8 to 40 fermions held together by a Gaussian well in two dimensions

N identical fermions move in the two-dimensional continuum at zero total momentum, with H = Σpᵢ²/2m + Σv(rᵢⱼ) over all pairs and v(r) = −20 exp(−r²). Units are ħ = m = 1. They have four spin states. Bound the bottom E of the spectrum when these hold 3 + 2 + 2 + 1, 3 + 3 + 3 + 1, 9 + 7 + 6 + 1 or 15 + 15 + 7 + 3 particles.

Bounds are rounded outwards (lower ones down, upper ones up), with each boson energy in the summary rounded up. Gaps come from the printed numbers.

Pairs. At zero total momentum H is the sum over pairs of ap² + v with a = 2/N (Hall–Post), so an even pair is above that operator's lowest even level, and an odd pair above its lowest odd one (0 if there is none). Even pairs outnumber odd ones by at most Σ(column − row) over the Young diagram whose columns are the spin populations.
Stars. H is also half the sum, over each choice of a central particle, of the others moving independently around it in ap² + v with a = 1/(N − 1) (Lévy-Leblond). They must fill its levels by Pauli's rule. Let Fₙ be the sum of the lowest n states; labels such as 1p count the levels within a partial wave. A spin state with n particles then contributes [(N − n)Fₙ + nFₙ₋₁]/2.
Upper bounds come from determinants of oscillator orbitals, the lowest being exp(−r²/2s), filled in the order x, y, xx, xy, …. With Q quanta, their internal kinetic energy is (Q + (N − 1))/2s, and their potential energy is a sum of Talmi integrals Iₖ, the means of v in the densities r²ᵏ exp(−r²/2s). As v is concave in r², any tangent α + λr² lies above it, and that solvable problem bounds E from the same side (envelope theory).

N = 3 + 2 + 2 + 1. At a = 1/4 the even and odd levels are at least −15.79 and −11.84. The diagram gives 4, so at least 12 of the 28 pairs are odd, and E ≥ 16 × (−15.79) + 12 × (−11.84) ≥ −394.8. At a = 1/7 the lowest states are at or above −16.77 (1s) and −13.68 (1p ×2), so E ≥ 2.5 F₃ + 7.5 F₂ + 5.5 F₁ = 2.5 × (−44.13) + 7.5 × (−30.45) + 5.5 × (−16.77) ≥ −431.0. The determinant has Q = 4 and ⟨H⟩ = 5.5/s + (59/4)I₀ + (21/2)I₁ + (11/4)I₂. At s = 0.0667, I₀, I₁, … ≈ −17.646, −15.569, −13.737, so ⟨H⟩ ≈ 82.5 − 461.5 and E ≤ −379.0. The tangent at r = 0.44 has α ≈ −19.67 and λ ≈ 16.48, so E ≤ 28α + 11√(16λ) ≤ −372.1.

N = 3 + 3 + 3 + 1. At a = 1/5 the even and odd levels are at least −16.21 and −12.62. The diagram gives 3, so at least 21 of the 45 pairs are odd, and E ≥ 24 × (−16.21) + 21 × (−12.62) ≥ −654.1. At a = 1/9 the lowest states are at or above −17.14 (1s) and −14.38 (1p ×2), so E ≥ 10.5 F₃ + 4.5 F₂ + 4.5 F₁ = 10.5 × (−45.90) + 4.5 × (−31.52) + 4.5 × (−17.14) ≥ −701.0. The determinant has Q = 6 and ⟨H⟩ = 7.5/s + 21I₀ + 18I₁ + 6I₂. At s = 0.0589, I₀, I₁, … ≈ −17.892, −16.007, −14.320, so ⟨H⟩ ≈ 127.33 − 749.78 and E ≤ −622.4. The tangent at r = 0.427 has α ≈ −19.705 and λ ≈ 16.667, so E ≤ 45α + 15√(20λ) ≤ −612.8.

N = 9 + 7 + 6 + 1. At a = 2/23 the even and odd levels are at least −17.46 and −15.00. The diagram gives −50, so on average at least 151.5 of the 253 pairs are odd, and E ≥ 101.5 × (−17.46) + 151.5 × (−15.00) ≥ −4045. At a = 1/22 the lowest states are at or above −18.14 (1s), −16.33 (1p ×2), −14.61 (2s), −14.56 (1d ×2), −12.94 (2p ×2) and −12.85 (1f ×2), so E ≥ 7 F₉ + 4.5 F₈ + 8 F₇ + 12 F₆ + 3 F₅ + 11 F₁ = 7 × (−133.26) + 4.5 × (−120.41) + 8 × (−107.47) + 12 × (−94.53) + 3 × (−79.97) + 11 × (−18.14) ≥ −3909. The determinant has Q = 36 and ⟨H⟩ = 29/s + ⟨V⟩. At s = 0.0391, ⟨H⟩ ≈ 742 − 4179 and E ≤ −3437. The tangent at r = 0.437 has α ≈ −19.679 and λ ≈ 16.523, so E ≤ 253α + 58√(46λ) ≤ −3379.

N = 15 + 15 + 7 + 3. At a = 1/20 the even and odd levels are at least −18.06 and −16.16. The diagram gives −196, so at least 488 of the 780 pairs are odd, and E ≥ 292 × (−18.06) + 488 × (−16.16) ≥ −13160. At a = 1/39 the lowest states are at or above −18.60 (1s), −17.22 (1p ×2), −15.89 (2s), −15.86 (1d ×2), −14.59 (2p ×2), −14.54 (1f ×2), −13.35 (3s), −13.32 (2d ×2) and −13.24 (1g ×2), so E ≥ 25 F₁₅ + 15 F₁₄ + 16.5 F₇ + 3.5 F₆ + 18.5 F₃ + 1.5 F₂ = 25 × (−225.38) + 15 × (−212.14) + 16.5 × (−115.24) + 3.5 × (−100.65) + 18.5 × (−53.04) + 1.5 × (−35.82) ≥ −12106. The determinant has Q = 93 and ⟨H⟩ = 66/s + ⟨V⟩. At s = 0.0295, ⟨H⟩ ≈ 2237.3 − 12958.2 and E ≤ −10720. The tangent at r = 0.431 has α ≈ −19.695 and λ ≈ 16.609, so E ≤ 780α + 132√(80λ) ≤ −10550.

Summary. The first bound puts every pair in the even level. The gap is between the best lower bound and the upper one, relative to the size of the lower bound.
N | no Pauli rule | parity | stars | upper bound | gap
3 + 2 + 2 + 1 | −442.2 | −394.8 | −431.0 | −379.0 | 4.0% (parity)
3 + 3 + 3 + 1 | −729.5 | −654.1 | −701.0 | −622.4 | 4.8% (parity)
9 + 7 + 6 + 1 | −4418 | −4045 | −3909 | −3437 | 12% (stars)
15 + 15 + 7 + 3 | −14087 | −13160 | −12106 | −10720 | 11% (stars)
Subtracting the energy of a Gaussian state of as many bosons proves that antisymmetry costs at least −394.8 + 441.7 = 46.9 for N = 8, −654.1 + 728.9 = 74.8 for N = 10, −3909 + 4414 = 505 for N = 23 and −12106 + 14078 = 1972 for N = 40.